Frustrating spins 1 on a gyroelongated square pyramid

All 9 sites have spin s = 1. H = Σ J Sᵢ·Sⱼ over 20 bonds:
J = 1 on 1–5, 1–9, 2–7, 2–9, 3–7, 3–9, 4–5, 4–9, 5–6, 5–8, 6–7, 7–8
J = x on 1–2, 1–4, 1–6, 2–3, 2–6, 3–4, 3–8, 4–8
As x rises from 0, bound the first point x* at which the ground state's total spin changes.

Bounds are rounded outwards (lower ones down, upper ones up), and the intercepts and slopes of the states' lines are rounded up. Percentages come from the printed bounds.

Write H = A + xB. For x ≤ 0, Lieb–Mattis applies to the sublattices {1,2,3,4,6,8} and {5,7,9}, of spins 6×1 = 6 and 3×1 = 3, so S = 3. Let E be the lowest energy with S = 3, and F that of the other 9 sectors. Certified diagonalization (0.4 s) gives, at x = 0:
S | multiplets | energy ≥ | slope ⟨B⟩ ≤
0 | 232 | −9.964 | −0.244
1 | 603 | −11.441 | 1.943
2 | 750 | −13.085 | 4.535
3 | 672 | −14.748 | 7.640
4 | 468 | −11.931 | 7.700
5 | 258 | −8.426 | 7.782
6 | 111 | −4.261 | 7.859
The 3 sectors left out have energy ≥ 0.548.

Split B into solvable pieces, with S(…) summing spins:
  0.5 S(1,2,6)² ≥ 0; likewise S(3,4,8)²
  S₁·S₄ ≥ −1×(1 + 1) = −2; likewise S₂·S₃
Subtract the squares' s(s+1) terms, 3×2 = 6. So B ≥ −2×2 − 6 = −10. By Weyl, F ≥ −13.085 − 10x while E's state at x = 0 gives E ≤ −14.747 + 7.64x, so x* ≥ 1.662/17.64 ≥ 0.0942.

E and F are concave, so they lie above their chords and below their states' lines ⟨A⟩ + x⟨B⟩. The spin holds while one of E's lines is under F's chords, and has changed once one of F's lines is under E's chords. A coarse scan first finds the spin changed at x = 0.5, so start there.
x = 0.5: E ≥ −10.988 with line −14.666 + 7.359x, and F ≥ −11.412 (S = 2) with line −12.648 + 2.473x.
  −14.666 + 7.359x minus F's chord is −1.581 at 0 and 0.4255 at 0.5, so x* ≥ 0.5×1.581/2.0065 ≥ 0.393.
  −12.648 + 2.473x minus E's chord is 2.1 at 0 and −0.4235 at 0.5, so x* ≤ 0.5×2.1/2.5235 ≤ 0.417.
x = 0.4: E ≥ −11.7277 with line −14.7029 + 7.4383x, and F ≥ −11.6623 (S = 2) with line −12.6772 + 2.5373x.
  [0, 0.4] is safe: at worst, at 0.4, −11.727 < −11.663.
  −14.7029 + 7.4383x minus F's chord is −0.06528 at 0.4 and 0.42825 at 0.5, so x* ≥ 0.4 + 0.1×0.06528/0.49353 ≥ 0.4132.
  −12.6772 + 2.5373x minus E's chord is 0.06542 at 0.4 and −0.42055 at 0.5, so x* ≤ 0.4 + 0.1×0.06542/0.48597 ≤ 0.4135.

So 0.4132 ≤ x* ≤ 0.4135. The width is 0.073% of the lower end, and Weyl's bound reached 23% of that end. To first order in x, S = 2 would cross at (−13.085 + 14.748)/(7.64 − 4.535) ≈ 0.536. Classical spins start to cant near 0.400. Further diagonalization finds a ground state with S = 2 at x = 0.415 and 0.5; S = 0 at x = 1, 1.5, 2 and 3; S = 1 at x = 5 and 10.